An organic radical with 19 nuclei, in a field

An electron spin 1/2 has H = 80 Sᶻ + Σ A S·I (model values, MHz) with 1 × ³¹P (I = 1/2, A = 24), 3 × ¹⁹F (I = 1/2, A = 12), 9 × ¹⁹F (I = 1/2, A = 8) and 6 × ¹H (I = 1/2, A = −4). Bound the lowest energy E at M = Sᶻ + Σ Iᶻ = −7, 0 and 3.

Bounds are rounded outwards (lower ones down, upper ones up), and the pieces' minima and the coefficients in Hψ/ψ are rounded down. Gains and percentages come from the printed bounds.

A star of bonds has no sign problem, so by Perron–Frobenius each group's total spin K is maximal in the lowest state, K = (1/2, 3/2, 9/2, 3). Give each a piece A S·K + βSᶻ − μm, with m = Sᶻ + Kᶻ. These sum to H − μM if Σβ = 80 + 3μ, and then E ≥ μM + the sum of their minima. Their lower Breit–Rabi levels are −A/4 − μm − ½√(A²(K+½)² + 2Aβm + β²), or AK/2 ± β/2 − μm in the stretched states m = ±(K+½). With μ = 0, β = (43, 26, 11, 0) gives E ≥ −30.623 − 24.657 − 26.623 − 6.000 = −87.903 at every M.

Barta's bound is E ≥ min Hψ/ψ for any ψ > 0, with the off-diagonal elements made negative. View a group as 2K qubits with n up, and take ψ = Π zⁿ. To the diagonal energy, flip-flops add −Σ|A|z(2K − n)/2 with the electron up, and −Σ|A|n/(2z) with it down.

M = −7. The basis state Sᶻ = −1/2, Kᶻ = (1/2, 1/2, −9/2, −3) gives E ≤ −(80 + 24×1/2 + 12×1/2 − 8×9/2 + 4×3)/2 = −37. With μ = −5.4 the minima are:
  A = 24, β = 12, at m = 0: −6 − ½√(24² + 12²) ≥ −19.417
  A = 12, β = 23, at m = −1: −3 − 5.4 − ½√(24² − 552 + 23²) ≥ −20.158
  A = 8, β = 43, at m = −3: −2 − 16.2 − ½√(40² − 2064 + 43²) ≥ −36.808
  A = −4, β = −14.2, at m = −5/2: 1 − 13.5 − ½√(14² − 284 + 14.2²) ≥ −17.831
So E ≥ −19.417 − 20.158 − 36.808 − 17.831 + 37.8 = −56.414. With z = (1.8, 1.1, 0.55, 0.15), Hψ/ψ is at least:
  electron up, Σn = 2: −50 + 33.6n₁ + 12.6n₂ + 6.2n₃ − 1.7n₄, least at (0, 0, 0, 2): −53.4
  electron down, Σn = 3: −13 − 18.667n₁ − 11.455n₂ − 11.273n₃ − 11.334n₄, least at (1, 2, 0, 0): −54.577
So E ≥ −54.577 by Barta. Diagonalizing 25 states certifies [−45.5626, −45.5625], with ⟨Kᶻ⟩ ≈ (0.23, −0.43, −3.50, −2.96).

M = 0. The basis state Sᶻ = −1/2, Kᶻ = (1/2, 3/2, 3/2, −3) gives E ≤ −(80 + 24×1/2 + 12×3/2 + 8×3/2 + 4×3)/2 = −67. With μ = −2.5 the minima are:
  A = 24, β = 29, at m = 0: −6 − ½√(24² + 29²) ≥ −24.822
  A = 12, β = 13, at m = 1: −3 + 2.5 − ½√(24² + 312 + 13²) ≥ −16.756
  A = 8, β = 39.5, at m = 1: −2 + 2.5 − ½√(40² + 632 + 39.5²) ≥ −30.291
  A = −4, β = −9, at m = −7/2 (stretched): −6 + 4.5 − 8.75 ≥ −10.250
So E ≥ −24.822 − 16.756 − 30.291 − 10.250 = −82.119. With z = (2, 2, 2, 1), Hψ/ψ is at least:
  electron up, Σn = 9: −131 + 36n₁ + 18n₂ + 12n₃, least at (0, 0, 3, 6): −95
  electron down, Σn = 10: −13 − 18n₁ − 9n₂ − 6n₃, least at (1, 3, 6, 0): −94
So E ≥ −95 by Barta. Diagonalizing 110 states certifies [−73.276, −73.275], with ⟨Kᶻ⟩ ≈ (0.43, 1.14, 1.82, −2.95).

M = 3. The basis state Sᶻ = −1/2, Kᶻ = (1/2, 3/2, 9/2, −3) gives E ≤ −(80 + 24×1/2 + 12×3/2 + 8×9/2 + 4×3)/2 = −79. With μ = −1 the minima are:
  A = 24, β = 43.7, at m = 0: −6 − ½√(24² + 43.7²) ≥ −30.929
  A = 12, β = 25.9, at m = 1: −3 + 1 − ½√(24² + 621.6 + 25.9²) ≥ −23.613
  A = 8, β = 12.4, at m = 4: −2 + 4 − ½√(40² + 793.6 + 12.4²) ≥ −23.236
  A = −4, β = −5, at m = −7/2 (stretched): −6 + 2.5 − 3.5 ≥ −7.000
So E ≥ −30.929 − 23.613 − 23.236 − 7.000 − 3 = −87.778. With z = (2.5, 2.5, 4.2, 1), Hψ/ψ is at least:
  electron up, Σn = 12: −225.2 + 42n₁ + 21n₂ + 20.8n₃, least at (0, 0, 6, 6): −100.4
  electron down, Σn = 13: −13 − 16.8n₁ − 8.4n₂ − 4.953n₃, least at (1, 3, 9, 0): −99.577
So E ≥ −100.4 by Barta. Diagonalizing 87 states certifies [−81.6556, −81.6555], with ⟨Kᶻ⟩ ≈ (0.49, 1.49, 4.48, −2.99).

Each bound's distance from the upper end of E's enclosure, relative to that end's gain below the basis state. The last two bounds optimize a log ψ that is quadratic in the n's:
M | gain | pieces | Barta | quadratic, lower | quadratic, upper
−7 | 8.5625 | 127% | 105% | −45.86 (3.5%) | −45.5564 (0.071%)
0 | 6.275 | 141% | 346% | −74.00 (12%) | −73.262 (0.21%)
3 | 2.6555 | 231% | 706% | −82.02 (14%) | −81.6553 (<0.01%)